An exciton in a polarizable monolayer

The Rytova–Keldysh attraction with screening length r₀ = 2 is v = ∫₀^∞ e^(−t) dt/√(r² + 4t²). In excitonic units the relative motion in the continuum plane has H = −½∇² + V, with V = −v. Enclose E, the fourth level with angular momentum m = 0.

Bounds are rounded outwards (lower ones down, upper ones up), and coefficients so as to lower each tangent and raise the parabola. Gaps and percentages come from the printed numbers.

Near 0, v ≈ 0.5 ln(2.246/r) + 0.25r, and far out v ≈ 1/r − 4/r³. Since V ≥ −1/r, the Coulomb level with three nodes, n = 7/2, gives E ≥ −1²/(2·3.5²) = −2/49. V is convex in 1/r, so it lies above its tangent at r = 13, −0.00273 − 0.9445/r. Hence E ≥ −0.00273 − 0.9445²/(2·3.5²) ≥ −0.03915. V is concave in r², so it lies below the parabola −0.03052 + 0.00000423r² that touches at r = 49. Its frequency is ω = √0.00000846, so E ≤ −0.03052 + 7ω ≤ −0.01015.

Some values, each from the unrounded v:
r | r·v | V | tangent | parabola
0.8 | 0.538 | −0.672 | −1.18 | −0.0305
3 | 0.835 | −0.278 | −0.318 | −0.0305
6 | 0.930 | −0.155 | −0.160 | −0.0304
10 | 0.968 | −0.0968 | −0.0972 | −0.0301
20 | 0.991 | −0.0495 | −0.0500 | −0.0288
30 | 0.996 | −0.0332 | −0.0342 | −0.0267
40 | 0.998 | −0.0249 | −0.0263 | −0.0238
60 | 0.999 | −0.0166 | −0.0185 | −0.0153
100 | 1.00 | −0.0100 | −0.0122 | 0.0118

Temple's E ≥ ⟨H⟩ − variance/(ρ − ⟨H⟩) needs a floor ρ under all but four levels of m = 0. The tangent at r = 21, with n = 9/2, gives −0.00076 − 0.9757²/(2·4.5²) ≥ −0.02427. That is used as ρ.

Lehmann's and Ritz's bounds from (1 + αr)exp(−αr), with a geometric sequence of α chosen afresh in each row. The moments (uncertified) are Ritz's, and the variance is that of the mixture with the highest Temple bound. Gaps are relative to the binding at the best upper bound.
functions | first α | ratio | ⟨r⟩ | ⟨v⟩ | variance | lower | upper | gap/binding | seconds, given the α
4 | 0.2 | 1.2 | 25.0 | 0.0546 | 5.8e-5 | −0.040 | −0.029 | 0.37 | 0.08
5 | 0.09 | 1.5 | 26.1 | 0.0525 | 3.8e-5 | −0.0369 | −0.0293 | 0.26 | 0.06
6 | 0.2 | 1.2 | 25.5 | 0.0539 | 2.7e-5 | −0.0347 | −0.0294 | 0.18 | 0.07
8 | 0.09 | 1.5 | 26.0 | 0.0529 | 1.2e-5 | −0.0318 | −0.0294 | 0.081 | 0.08
11 | 0.1 | 1.5 | 25.3 | 0.0545 | 2.4e-6 | −0.02990 | −0.02947 | 0.015 | 0.1
15 | 0.04 | 1.5 | 25.5 | 0.0539 | 5.1e-7 | −0.029570 | −0.029474 | 0.0033 | 0.1
20 | 0.1 | 1.3 | 25.4 | 0.0542 | 1.0e-7 | −0.029505 | −0.029484 | 7.1e-4 | 0.2

So −0.029505 ≤ E ≤ −0.029484. Half of the variance comes from r < 1.3 with four functions, and from r < 0.0047 with 20. Relative to the binding energy, the earlier lower bounds fall short of the best upper one by 38% (Coulomb) and 33% (tangent). With reduced mass 0.2 and mean permittivity 3, the units are 0.794 nm and 605 meV, and the binding is about 17.8 meV.

Varying r₀:
r₀ | tangent | parabola | lower | upper
0.7 | −0.04057 | −0.01019 | −0.03393 | −0.03373
1.4 | −0.03991 | −0.01018 | −0.031171 | −0.031098
2 | −0.03915 | −0.01015 | −0.029505 | −0.029484
2.8 | −0.038 | −0.01013 | −0.027820 | −0.027784
5.6 | −0.03403 | −0.00995 | −0.023862 | −0.023841